Raising a lower bound with T1 and T2 operators, a few at a time: 4 electrons in 4 orbitals of the molecule N#COC#N with its O–C4–N5 angle at 95°

The molecule C₂N₂O (SMILES N#COC#N, with its heavy atoms numbered from the left), with its O–C4–N5 angle set to 95°. Bond lengths in Å: C4–N5 1.14. We keep 4 electrons in 4 localized RHF/6-31G* orbitals, and freeze the other 30. Filled in the mean field: 1 = σ(C4–N5), 2 = sp(C4) − p(N5). Empty: 3 = π*(C4–N5), 4 = σ*(C4–N5).

Let a_p and b_p remove an up and a down electron from orbital p, and E_pq = a_p†a_q + b_p†b_q. Then H = Σ h_pq E_pq + ½ Σ (pq|rs) (E_pq E_rs − δ_qr E_ps) is defined by these rounded integrals, with h_pq = h_qp and (pq|rs) = (qp|rs) = (rs|pq). Any others are set to zero. That can drop small repulsion integrals, apart from their mean field, which we add to h. With that and the rounding, this H is only a model of the active space. Energies are in millihartree.
h11 = −3190, h22 = −2113, h33 = −1855, h44 = −1306, h12 = 42, h13 = −31, h14 = −30, h23 = −23, h24 = −68, h34 = 48
(11|11) = 894, (11|22) = 520, (11|33) = 611, (11|44) = 754, (22|22) = 568, (22|33) = 448, (22|44) = 527, (33|33) = 638, (33|44) = 574, (44|44) = 705
(12|12) = 50, (13|13) = 46, (14|14) = 143, (23|23) = 113, (24|24) = 40, (34|34) = 41
(11|12) = −53, (11|13) = 17, (11|14) = −55, (11|23) = 63, (11|24) = 51, (11|34) = −16, (22|12) = 11, (22|13) = −12, (22|14) = 42, (22|23) = −79, (22|24) = −5, (22|34) = 14, (33|12) = −33, (33|13) = 6, (33|14) = −97, (33|23) = 98, (33|24) = 31, (33|34) = −20, (44|12) = −33, (44|13) = 13, (44|14) = −25, (44|23) = 24, (44|24) = 26, (44|34) = −10
(12|13) = 24, (12|14) = 30, (12|23) = −37, (12|34) = −26, (13|14) = −8, (13|24) = −12, (13|34) = −35, (14|23) = −81, (14|24) = −19, (14|34) = 16, (23|24) = 28, (23|34) = −9, (24|34) = −6

E₀ is the lowest energy of this finite-basis H for 4 electrons with total spin 0. ⟨H⟩ is linear in the moments γ_pq = ⟨E_pq⟩ and Γ(pq|rs) = ⟨E_pq E_rs⟩ − δ_qr γ_ps, the spin-free one- and two-electron reduced density matrices (RDMs). As H is real, we can take the state to be real, with γ_pq = γ_qp and Γ(pq|rs) = Γ(rs|pq) = Γ(qp|sr). Minimizing ⟨H⟩ over all values of the moments that meet a chosen set of necessary conditions is a semidefinite program, and gives a lower bound (the variational 2-RDM method, or bootstrap).

Our operators are the excitations E_pq, the triplet excitations M_pq = √6 b_p†a_q, the singlet pairs S_pq = b_q a_p + b_p a_q, the triplet pairs T_pq = √6 a_q a_p, the hole pairs S† and T†, and c_p = √2 a_p and c†. The square roots only clear fractions. Averaging a state over all directions of its spin leaves γ and Γ unchanged, so we always do so, for trial states too. Then γ and Γ determine the averages of our operators' products, through ⟨a_p†a_q⟩ = γ_pq/2, ⟨a_p†b_r†b_s a_q⟩ = [2Γ(pq|rs) + Γ(ps|rq)]/6 and ⟨a_p†a_r†a_s a_q⟩ = [Γ(pq|rs) − Γ(ps|rq)]/6, and the same with a and b exchanged.

The N-representability conditions that we impose are:
- Sum rules, two for the number of electrons and one for the total spin: Σ γ_pp = 4, Σ_r Γ(pq|rr) = 3γ_pq and Σ_r Γ(pr|rq) = 0.
- The square O†O has ⟨O†O⟩ ≥ 0 for every real combination O of the operators in a chosen basis, so that their moment matrix ⟨A†B⟩ is positive semidefinite. It has a block for each type of operator, and the constant 1 counts as type E. Complete blocks give the P (S, T), Q (S†, T†) and G (E, M) conditions.

For a cubic operator O, the three-body terms cancel in the anticommutator {O†, O} = O†O + OO†, which we take as its square. So ⟨{O†, O}⟩ ≥ 0 is one more condition on the same moments (Erdahl). Cubic operators in the basis get blocks of their own, with entries ⟨{A†, B}⟩. The blocks Ec and Ma hold the products E_pq c_r (spin 1/2) and M_pq a_r (spin 3/2), and if complete they give the T2 condition. Sc and Ta hold S_pq c_r (spin 1/2) and T_pq a_r (spin 3/2), and give T1. Not all are independent, as S_pq c_r + S_qr c_p + S_rp c_q = 0. As in the T2′ condition, block Ec can also take linear operators L′ and L″, through ⟨(O + L′)†(O + L′) + (O + L″)(O + L″)†⟩ ≥ 0.

This H is small enough to diagonalize, so we do that first. To make a trial state, we take the main kets of the exact lowest state, and optimize and round their amplitudes. This trial state, which we don't normalize, gives an upper bound. In its kets, pq creates the singlet pair a_p†b_q† + a_q†b_p†, and pp creates a_p†b_p†.
ψ = 1000|11 22⟩ − 137|11 33⟩ + 68|11 23⟩ − 37|22 44⟩ + 27|14 23⟩ − 18|11 34⟩ − 18|22 33⟩ − 13|11 44⟩ − 11|12 34⟩ − 11|14 33⟩ + 7|13 22⟩ + 7|14 22⟩ + 7|33 44⟩ − 5|11 24⟩ − 5|12 33⟩ − 5|12 44⟩ + 5|22 34⟩ − 2|23 44⟩ + |24 33⟩
Its energy is U ≈ −7197.463, and its correlation energy, counted from its first ket, is 33. The orbitals hold 1.99, 1.95, 0.05 and 0.01 electrons. By the gap we mean U minus the lower bound, and by a gain or loss a rise or fall of the lower bound. We also use E₀ to judge our progress and decide when to stop.

We start with every linear and quadratic operator in the basis. The bound is then −7198.284.

At each step we look for single operators or small groups that would rule out the current minimizer, and shortlist them, mainly by cheap estimates that use ψ. We try each candidate by solving again, and keep the one that raises the bound most per operator. Those that we show or work through are picked afterwards: the winner, and a sample that favours large gains and violations. Choices are made before rounding, and ties or very near ties are broken arbitrarily. Gains, losses and computed bounds follow from the rounded gaps, so a very small gain or loss shows as zero. Moments, matrix entries, weights and other diagnostics are each rounded from unrounded values, so they can disagree in the last digits, or show as zero when small. Numbers are computed in floating point unless they are called proved. Proved bounds are rounded outwards, and the windows between them come from the printed numbers, as do percentages. By the minimizer we mean the optimal moments, taken near their analytic centre if they aren't unique.

The dual solution is a certificate: it writes ⟨H⟩ as the bound plus nonnegative terms, such as weighted squares. A term's slack is its value in ψ, so the slacks add up to the gap and show where the bound, or ψ, falls short. In a tight certificate, an operator's square can therefore have a large weight only if the operator nearly annihilates ψ. A certificate's split into squares isn't unique, so squares that we quote in different places can come from different splits.

Step 1. The gap is 0.821. We try 22 candidates, and show 6.
Terms with most slack, taking at most one from each block: the square of E14 − 0.86 E23 − 0.71 E24 − 0.47 E34 + … with weight 139 has 0.18; the square of S13† + 0.92 S12† − 0.7 S23† + 0.48 S22† + … with weight 24 has 0.11.
Gains from some candidates: M11a3 and M22a3 → 0.011; M21a2, M21a3 and M33a4 → 0.033; M21a3, M32a4, M33a4 and M42a3 → 0.128; S13c2, S22c4, S23c1, S33c1 and S44c1 → 0.128; S22c1, S22c4, S23c1, S23c4 and S44c1 → 0.177; S22c4, S23c1, S33c1 and S44c1 → 0.120.
A larger group can help where its members can't. So when progress is slow, we may also add many of a block's operators at once, and repeatedly drop those that the certificate needs least. Of the groups along the way that are small enough for one step (never over 14) and keep over 15% of the gain that the pruning starts with, we take the one that gains most per operator. Blocks that are hardly violated or lack fewer than four operators are left out. A dash means that the operators added gain too little to be worth pruning, or that pruning left no such group. In block Ec the pruning starts from only 64 of the missing operators.
block | lowest eigenvalue if complete | missing operators | gain from all | group left by pruning | its gain | per operator
Ec | −0.0091 | 72 | 0.807 | E11c2, E11c3, E14c2, E14c3, E22c3, E23c2, E31c4, E33c2, E41c2, E42c4 | 0.146 | 0.015
Ma | −0.0094 | 24 | 0.727 | M23a4, M31a2, M31a4, M32a3, M42a4 | 0.218 | 0.044
Sc | −0.010 | 24 | 0.727 | S11c2, S11c3, S11c4, S13c2, S22c1 | 0.297 | 0.059
We keep S11c2, S11c3, S11c4, S13c2 and S22c1.

If a square averages to −v at the minimizer, forcing it up to zero should raise the bound by about kv²/2, where k is its stiffness. A new operator often gains more than that, since it allows other squares too. One extra solve gives the stiffness of every square: 1/k = gᵀ(∇²Φ)⁻¹g, where g is the gradient of that average with respect to the independent moments, and Φ = −μ Σ log det is the interior-point solver's barrier, summed over the blocks and scalar inequalities, at the central path's point with μ = gap/200.

Step 2. The gap is 0.524. We try 24 candidates, and show 9.
Terms with most slack: the square of E14 − 0.4 E23 + 0.37 E34 + 0.34 E12 + … with weight 346 has 0.12; the square of M23 + 0.75 M22 + 0.27 M13 − 0.18 M14 + … with weight 53 has 0.07.
The minimizer has Γ(11|33) = 0.0960 (0.0967 in ψ) and Γ(22|33) = 0.0146 (0.0150 in ψ). For A = S13c2, B = S22c4, C = S22c1 and D = S11c2,
⟨{A†, A}⟩ = 4 − 2γ11 − 2γ22 − 2γ33 + Γ(11|22) + 2Γ(11|33) + 2Γ(13|31) + Γ(22|33) = 0.010527
⟨{A†, B}⟩ = −2Γ(12|34) − 2Γ(14|32) = 0.01205, ⟨{B†, B}⟩ = 8 − 8γ22 − 4γ44 + 4Γ(22|22) + 4Γ(22|44) = 0.160
⟨{A†, C}⟩ = 2γ23 − 2Γ(11|23) − 2Γ(12|31) − 2Γ(22|23) = −0.2653, ⟨{B†, C}⟩ = −4γ14 + 4Γ(14|22) = 0.044, ⟨{C†, C}⟩ = 8 − 4γ11 − 8γ22 + 4Γ(11|22) + 4Γ(22|22) = 7.730
⟨{A†, D}⟩ = −4γ13 + 4Γ(11|13) + 2Γ(13|22) = 0.0537, ⟨{B†, D}⟩ = −4Γ(12|14) = 0.006, ⟨{C†, D}⟩ = 4γ12 − 4Γ(11|12) − 4Γ(12|22) = 0.00, ⟨{D†, D}⟩ = 8 − 8γ11 − 4γ22 + 4Γ(11|11) + 4Γ(11|22) = 7.76
So O = A − 0.08B + 0.035C − 0.007D has ⟨{O†, O}⟩ = −0.000090, against 0.00043 in ψ.
Adding S22c4 would give the enlarged matrix the lowest eigenvalue −0.00011, whose eigenvector's square has stiffness 75000, which suggests a gain of less than 0.001. It gains 0.001.
Other candidates:
add | lowest eigenvector of the enlarged matrix | eigenvalue −v | eigenvector's square in ψ | k | kv²/2 | gain
M21a3, M22a4, M32a4, M42a3 | 0.7 M22a4 + 0.6 M42a3 + 0.4 M32a4 − 0.2 M21a3 | −0.0018 | 0.0016 | 26000 | 0.042 | 0.042
S12c3 | 0.8 S13c2 − 0.5 S12c3 + 0.3 S11c4 + … | −0.00011 | 0.00035 | 57000 | <0.001 | 0.001
S14c2, S22c4, S23c1, S23c4, S44c1 | 0.5 S23c4 − 0.5 S23c1 − 0.4 S22c4 + 0.4 S44c1 + … | −0.0040 | 0.00046 | 17000 | 0.14 | 0.169
S14c2, S22c4, S23c4 | 0.7 S11c4 + 0.5 S23c4 − 0.4 S22c4 + 0.4 S14c2 + … | −0.0020 | 0.0011 | 37000 | 0.074 | 0.096
S22c4, S23c1, S23c4, S44c1 | 0.6 S23c1 − 0.5 S23c4 + 0.4 S22c4 − 0.4 S44c1 + … | −0.0033 | 0.0013 | 16000 | 0.087 | 0.112
S22c4, S23c4, S44c2 | 0.7 S11c4 + 0.5 S23c4 − 0.4 S22c4 + 0.3 S13c2 + … | −0.0017 | 0.0012 | 40000 | 0.058 | 0.067
S24c1 | 0.9 S24c1 + 0.4 S13c2 − 0.3 S11c4 − 0.03 S11c3 + … | −0.00042 | 0.00061 | 60000 | 0.005 | 0.006
S34c1 | 0.9 S13c2 − 0.4 S11c4 + 0.3 S34c1 + 0.08 S11c3 + … | −0.00027 | 0.00040 | 140000 | 0.005 | 0.014
We keep S14c2, S22c4, S23c1, S23c4 and S44c1. Since S22c4 takes an electron from the nearly empty σ*(C4–N5), and its adjoint puts an electron into the nearly full sp(C4) − p(N5), both nearly annihilate ψ, and its square averages to only 0.16 there. The new certificate has S22c4 in the square of S11c4 + 0.99 S23c4 − 0.93 S23c1 − 0.86 S22c4 + …, with weight 17, and its cross terms with S22c4 supply −118 of the coefficient −158 of Γ(22|23) in ⟨H⟩.

Step 3. The gap is 0.355. We try 23 candidates, and show 7.
Slack in each block or other part of the certificate, leaving out any that rounds to zero: E 0.216, M 0.056, S 0.009, S† 0.019, T 0.005, T† 0.005, Sc 0.045.
For A = M22a3, B = M43a4 and C = M22a4,
⟨{A†, A}⟩ = 3γ22 − 3Γ(22|22) − Γ(22|33) − 2Γ(23|32) = 0.0006
⟨{A†, B}⟩ = Γ(22|44) + 2Γ(24|42) = −0.0036, ⟨{B†, B}⟩ = 3γ44 − Γ(33|44) − 2Γ(34|43) − 3Γ(44|44) = 0.0094
⟨{A†, C}⟩ = −Γ(22|34) − 2Γ(23|42) = 0.0022, ⟨{B†, C}⟩ = −Γ(22|34) − 2Γ(23|42) = 0.002, ⟨{C†, C}⟩ = 3γ22 − 3Γ(22|22) − Γ(22|44) − 2Γ(24|42) = 0.04
So O = A + 0.4B − 0.1C has ⟨{O†, O}⟩ = −0.0010, against 0.00063 in ψ.
Adding M22a3, M22a4 and M43a4 would give eigenvalue −0.00084 and stiffness 71000, so we expect 0.025. They gain 0.022, though none of them helps alone.
Other candidates:
add | eigenvector | −v | in ψ | k | kv²/2 | gain
S12c4 | 0.7 S12c4 + 0.4 S23c1 − 0.3 S23c4 + 0.3 S14c2 + … | −0.00094 | 0.000061 | 65000 | 0.029 | 0.045
S24c1 | 0.8 S24c1 − 0.3 S23c1 + 0.3 S14c2 − 0.2 S22c4 + … | −0.00094 | 0.000088 | 76000 | 0.034 | 0.045
S24c3 | 0.6 S11c4 − 0.5 S24c3 − 0.5 S13c2 − 0.3 S22c4 + … | −0.00025 | 0.00032 | 200000 | 0.006 | 0.017
S33c1 | 0.6 S33c1 + 0.5 S23c4 − 0.4 S22c4 − 0.4 S44c1 + … | −0.0015 | 0.00011 | 38000 | 0.043 | 0.066
S33c4 | 0.7 S23c1 + 0.6 S22c4 + 0.3 S44c1 + 0.06 S33c4 + … | −0.0012 | 0.00005 | 47000 | 0.034 | 0.104
S44c3 | 0.7 S13c2 + 0.4 S23c4 + 0.4 S44c1 + 0.014 S44c3 + … | −0.00029 | 0.00035 | 120000 | 0.005 | 0.013
We keep S33c4, which takes three electrons from π*(C4–N5) and σ*(C4–N5). To see why S22c4 and S33c4 go together, note that (S22c4)†|11 33⟩ = (S33c4)†|11 22⟩. These kets have amplitudes −137 and 1000 in ψ, so they cancel in the adjoint of S22c4 + 0.14 S33c4. Its square averages to 0.014 in ψ, against 0.16 for S22c4 alone. The new certificate has S33c4 in the square of S23c1 + 0.99 S13c2 + 0.6 S22c4 + 0.04 S33c4 + …, with weight 140, and its cross terms with S33c4 supply 30 of the coefficient 113 of Γ(23|23) in ⟨H⟩.

Step 4. The gap is 0.251. We try 22 candidates.
As a check, we then solve for each operator not yet in block Sc, with these gains: S12c3 → 0.000; S12c4 → 0.060; S13c4 → 0.008; S14c3 → 0.012; S22c3 → 0.006; S24c1 → 0.060; S24c3 → 0.022; S33c1 → 0.018; S33c2 → 0.021; S34c1 → 0.016; S34c2 → 0.022; S44c2 → 0.013; S44c3 → 0.024.
The best of these is also the best of our candidates. We keep S12c4, which takes three electrons from σ(C4–N5), sp(C4) − p(N5) and σ*(C4–N5). Since S12c4 takes an electron from the nearly empty σ*(C4–N5), and its adjoint puts an electron into the nearly full σ(C4–N5), both nearly annihilate ψ, and its square averages to only 0.010 there. The new certificate has S12c4 in the square of S13c2 − 0.66 S12c4 + 0.48 S23c1 + 0.06 S44c1 + …, with weight 261, and its cross terms with S12c4 supply 39 of the coefficient 102 of Γ(11|24) in ⟨H⟩.

Step 5. The gap is 0.191. We try 18 candidates, and show 8.
Slack by part: E 0.108, M 0.041, S 0.021, S† 0.006, Sc 0.015.
add | eigenvector | −v | in ψ | k | kv²/2 | gain
S14c3 | 0.5 S14c2 + 0.5 S13c2 − 0.4 S22c4 − 0.2 S14c3 + … | −0.00023 | 0.000089 | 460000 | 0.012 | 0.017
S33c1 | 0.7 S11c4 + 0.5 S33c1 + 0.4 S23c4 + 0.2 S23c1 + … | −0.00093 | 0.000062 | 49000 | 0.021 | 0.021
S33c2 | 0.7 S13c2 − 0.4 S22c4 + 0.3 S14c2 − 0.3 S33c2 + … | −0.00010 | 0.00020 | 72000 | <0.001 | 0.003
S33c2, S44c2 | 0.8 S33c2 − 0.6 S14c2 − 0.2 S13c2 + 0.2 S12c4 + … | −0.0017 | 0.00028 | 27000 | 0.039 | 0.047
S34c1 | 0.5 S13c2 + 0.5 S14c2 + 0.4 S44c1 + 0.3 S34c1 + … | −0.00035 | 0.00015 | 130000 | 0.008 | 0.017
S34c2 | 0.4 S23c1 + 0.4 S34c2 + 0.4 S22c4 − 0.4 S13c2 + … | −0.00032 | 0.000071 | 230000 | 0.012 | 0.018
S44c2 | 0.6 S14c2 + 0.4 S13c2 − 0.4 S23c1 + 0.05 S44c2 + … | −0.00018 | 0.000075 | 560000 | 0.009 | 0.014
S44c3 | 0.6 S13c2 + 0.5 S44c1 + 0.4 S12c4 + 0.013 S44c3 + … | −0.00026 | 0.000079 | 300000 | 0.010 | 0.030
We keep S44c3, which takes three electrons from π*(C4–N5) and σ*(C4–N5).

Step 6. The gap is 0.161. We try 15 candidates, and show 6.
Terms with most slack: the square of E14 − 0.2 E23 − 0.16 E24 − 0.08 E32 + … with weight 771 has 0.082; the square of S34 + 0.3 S44 − 0.11 S13 + 0.09 S33 + … with weight 154 has 0.018.
add | eigenvector | −v | in ψ | k | kv²/2 | gain
S13c4 | 0.6 S12c4 + 0.5 S13c4 + 0.4 S14c2 + 0.3 S23c1 + … | −0.00018 | 0.000064 | 120000 | 0.002 | 0.007
S14c3 | 0.7 S14c2 + 0.6 S13c2 − 0.3 S14c3 + 0.2 S11c3 + … | −0.00028 | 0.000049 | 210000 | 0.008 | 0.016
S33c1 | 0.6 S11c4 + 0.4 S23c4 + 0.4 S33c1 + 0.3 S13c2 + … | −0.00074 | 0.000048 | 49000 | 0.013 | 0.018
S33c2, S34c1 | 0.6 S34c1 + 0.5 S14c2 − 0.5 S33c2 − 0.3 S12c4 + … | −0.0013 | 0.00004 | 42000 | 0.035 | 0.039
S33c2, S44c2 | 0.7 S33c2 − 0.6 S14c2 + 0.3 S12c4 − 0.2 S11c3 + … | −0.0016 | 0.00003 | 25000 | 0.032 | 0.035
S34c1 | 0.6 S14c2 + 0.5 S34c1 − 0.4 S12c4 + 0.3 S13c2 + … | −0.00060 | 0.000093 | 87000 | 0.016 | 0.023
We keep S34c1, which takes three electrons from σ(C4–N5), π*(C4–N5) and σ*(C4–N5). The new certificate has S34c1 in the square of S13c2 + 0.86 S14c2 + 0.61 S34c1 − 0.14 S12c4 + …, with weight 34, and its cross terms with S34c1 supply 41 of the coefficient 48 of Γ(12|31) in ⟨H⟩.

Step 7. The gap is 0.138. We try 12 candidates, and show 6.
Slack by part: E 0.073, M 0.029, S 0.020, S† 0.005, Sc 0.011.
add | eigenvector | −v | in ψ | k | kv²/2 | gain
S14c3 | 0.5 S14c3 + 0.4 S34c1 + 0.4 S44c1 − 0.4 S14c2 + … | −0.00031 | 0.000042 | 97000 | 0.005 | 0.013
S22c3 | 0.7 S22c3 − 0.5 S23c1 + 0.4 S13c2 − 0.3 S22c4 + … | −0.00046 | 0.000072 | 56000 | 0.006 | 0.011
S33c1 | 0.7 S11c4 + 0.5 S33c1 + 0.4 S23c4 + 0.2 S23c1 + … | −0.0010 | <0.00001 | 54000 | 0.027 | 0.022
S33c2, S44c2 | 0.7 S33c2 − 0.6 S14c2 + 0.3 S12c4 − 0.2 S11c3 + … | −0.0017 | 0.00001 | 28000 | 0.040 | 0.031
S44c2 | 0.7 S34c1 − 0.4 S14c2 + 0.3 S23c4 − 0.2 S44c2 + … | −0.00044 | 0.000040 | 120000 | 0.012 | 0.028
S34c2 | 0.6 S34c2 + 0.6 S23c4 + 0.3 S12c4 − 0.3 S14c2 + … | −0.00022 | 0.000017 | 360000 | 0.009 | 0.028
We keep S44c2, which takes three electrons from sp(C4) − p(N5) and σ*(C4–N5). The new certificate has S44c2 in the square of S34c1 − 0.35 S12c4 − 0.18 S44c2 + 0.07 S11c4 + …, with weight 206, and its cross terms with S44c2 supply 20 of the coefficient 60 of Γ(12|14) in ⟨H⟩.

Step 8. The gap is 0.110. We try 7 candidates, and show 6.
Terms with most slack: the square of E14 − 0.25 E23 − 0.15 E13 − 0.15 + … with weight 698 has 0.070; the square of M24 − 0.95 M14 − 0.88 M13 + 0.56 M23 + … with weight 30 has 0.014.
add | eigenvector | −v | in ψ | k | kv²/2 | gain
S13c4 | 0.7 S11c4 + 0.7 S13c4 − 0.3 S22c4 + 0.1 S12c4 + … | −0.00013 | 0.000009 | 99000 | 0.001 | 0.002
S22c3 | 0.7 S34c1 + 0.6 S22c3 + 0.3 S22c4 + 0.2 S23c1 + … | −0.00014 | 0.000009 | 220000 | 0.002 | 0.004
S24c3 | 0.8 S24c3 + 0.3 S23c1 + 0.3 S22c4 + 0.2 S14c2 + … | −0.00013 | 0.000017 | 380000 | 0.003 | 0.006
S33c1 | 0.6 S11c4 + 0.5 S33c1 + 0.4 S23c4 + 0.2 S23c1 + … | −0.00031 | 0.000012 | 52000 | 0.002 | 0.004
S33c2 | 0.7 S33c2 − 0.5 S14c2 − 0.2 S13c2 + 0.2 S12c4 + … | −0.00039 | 0.000006 | 27000 | 0.002 | 0.003
S34c2 | 0.6 S34c2 + 0.5 S23c4 − 0.3 S22c4 − 0.3 S23c1 + … | −0.000086 | 0.0000065 | 710000 | 0.003 | 0.006
We keep S24c3, which takes three electrons from sp(C4) − p(N5), π*(C4–N5) and σ*(C4–N5). Note that (S24c3)†|11 23⟩ = 0.5 (S33c4)†|11 22⟩. These kets have amplitudes 68 and 1000 in ψ, so they cancel in the adjoint of S24c3 − 0.034 S33c4. Its square averages to 0.0018 in ψ, against 0.011 for S24c3 alone. The new certificate has S24c3 in the square of S24c3 − 0.31 S34c1 − 0.17 S11c4 + 0.08 S22c4 + …, with weight 177, and its cross terms with S24c3 supply −59 of the coefficient −158 of Γ(22|23) in ⟨H⟩.

Step 9. The gap is 0.104. We try 5 candidates, and show 4.
add | eigenvector | −v | in ψ | k | kv²/2 | gain
S13c4 | 0.4 S24c3 + 0.4 S22c4 + 0.4 S23c1 + 0.4 S13c4 + … | −0.0000070 | 0.000011 | 2000000 | <0.001 | 0.000
S22c3 | 0.6 S22c3 − 0.6 S14c2 + 0.4 S22c4 + 0.2 S23c1 + … | −0.000035 | 0.0000053 | 1100000 | 0.001 | 0.003
S33c1 | 0.6 S11c4 + 0.5 S33c1 + 0.4 S23c4 − 0.4 S44c1 + … | −0.00012 | 0.000005 | 100000 | 0.001 | 0.004
S33c2 | 0.7 S33c2 − 0.6 S14c2 + 0.3 S12c4 − 0.2 S11c3 + … | −0.00021 | 0.000006 | 34000 | 0.001 | 0.006
We keep S33c2, which takes three electrons from sp(C4) − p(N5) and π*(C4–N5). Note that S33c2|22 33⟩ = S11c2|11 22⟩. These kets have amplitudes −18 and 1000 in ψ, so they cancel in S33c2 + 0.018 S11c2. Its square averages to 0.0019 in ψ, against 0.0044 for S33c2 alone. The new certificate has S33c2 in the square of S24c3 − 0.69 S44c1 − 0.55 S33c2 + 0.08 S13c2 + …, with weight 107, and its cross terms with S33c2 supply −19 of the coefficient −24 of Γ(13|22) in ⟨H⟩.

Step 10. The gap is 0.098. We try 4 candidates.
Slack by part: E 0.065, M 0.018, S 0.006, S† 0.002, Sc 0.007.
Gains from some candidates: S13c4 → 0.002; S14c3 → 0.002; S22c3 → 0.002; S33c1 → 0.002.
We again add many operators at once and prune them. In block Ec the pruning starts from only 64 of the missing operators.
block | lowest eigenvalue if complete | missing operators | gain from all | group left by pruning | its gain | per operator
Ec | −0.0011 | 72 | 0.084 | – | – | –
Ma | −0.000053 | 24 | 0.004 | M11a3, M12a4, M13a4, M21a3, M21a4, M31a2, M32a4, M33a4, M41a2, M41a3, M41a4, M43a4 | 0.002 | 0.0002
Sc | −0.000062 | 7 | 0.004 | S14c3, S33c1 | 0.003 | 0.0015
We keep S13c4, which takes three electrons from σ(C4–N5), π*(C4–N5) and σ*(C4–N5).

Step 11. The gap is 0.096. We try 2 candidates.
Gains from some candidates: S33c1 → 0.001; S22c3 → 0.001.
We keep S33c1, which takes three electrons from σ(C4–N5) and π*(C4–N5).

With 19 operators added, the bound is −7197.558 and the gap is 0.095. We stop here, after trying one more step and undoing it, because its best candidate, S22c3, would gain only 0.001. Adding many operators at once and pruning them gives no better small group.

To judge what completing one block would gain, we can add up kv²/2 over the negative eigenvectors that it would have at the last minimizer:
block | lowest eigenvalue | Σ kv²/2 | gain
Ec | −0.0012 | 0.047 | 0.081
Ma | −0.000016 | <0.001 | 0.001
Sc | −0.000019 | <0.001 | 0.001
Ta | 0 | 0 | 0.000
Completing every cubic block would leave a gap of 0.014.

To see which of the first 10 choices still matter, we take each out of the final basis in turn:
operators | gain when added | loss if removed now
S11c2, S11c3, S11c4, S13c2, S22c1 | 0.297 | 0.111
S14c2, S22c4, S23c1, S23c4, S44c1 | 0.169 | 0.044
S33c4 | 0.104 | 0.010
S12c4 | 0.060 | 0.001
S44c3 | 0.030 | 0.002
S34c1 | 0.023 | 0.007
S44c2 | 0.028 | 0.003
S24c3 | 0.006 | 0.007
S33c2 | 0.006 | 0.005
S13c4 | 0.002 | 0.001

The sum-of-squares certificate for the conditions that we chose, rounded to rational numbers and verified in exact arithmetic, proves E₀ ≥ −7197.559. These are some of its main squares:
weight | operator | slack
687 | E14 − 0.22 E23 − 0.12 E13 − 0.1 + … | 0.063
300 | S24c3 + 0.41 S23c4 − 0.26 S34c1 − 0.22 S33c2 + … | 0.001
141 | S44c1 + 0.62 S23c4 + 0.25 S13c2 + 0.2 S33c2 + … | 0.004
116 | S34c1 + 0.53 S13c4 + 0.4 S33c2 − 0.27 S11c4 + … | 0.001
35 | S13c4 + 0.65 S33c2 − 0.51 S14c2 + 0.45 S11c4 + … | 0.001
24 | S13c2 + 0.72 S14c2 − 0.44 S22c4 + 0.29 S11c4 + … | 0.001

With the trial state, we have proved −7197.559 ≤ E₀ ≤ −7197.463, a window of 0.096, or 0.29% of ψ's correlation energy. Our earlier diagonalization gave E₀ ≈ −7197.477, so the lower bound is off by 0.082 and the upper by 0.014.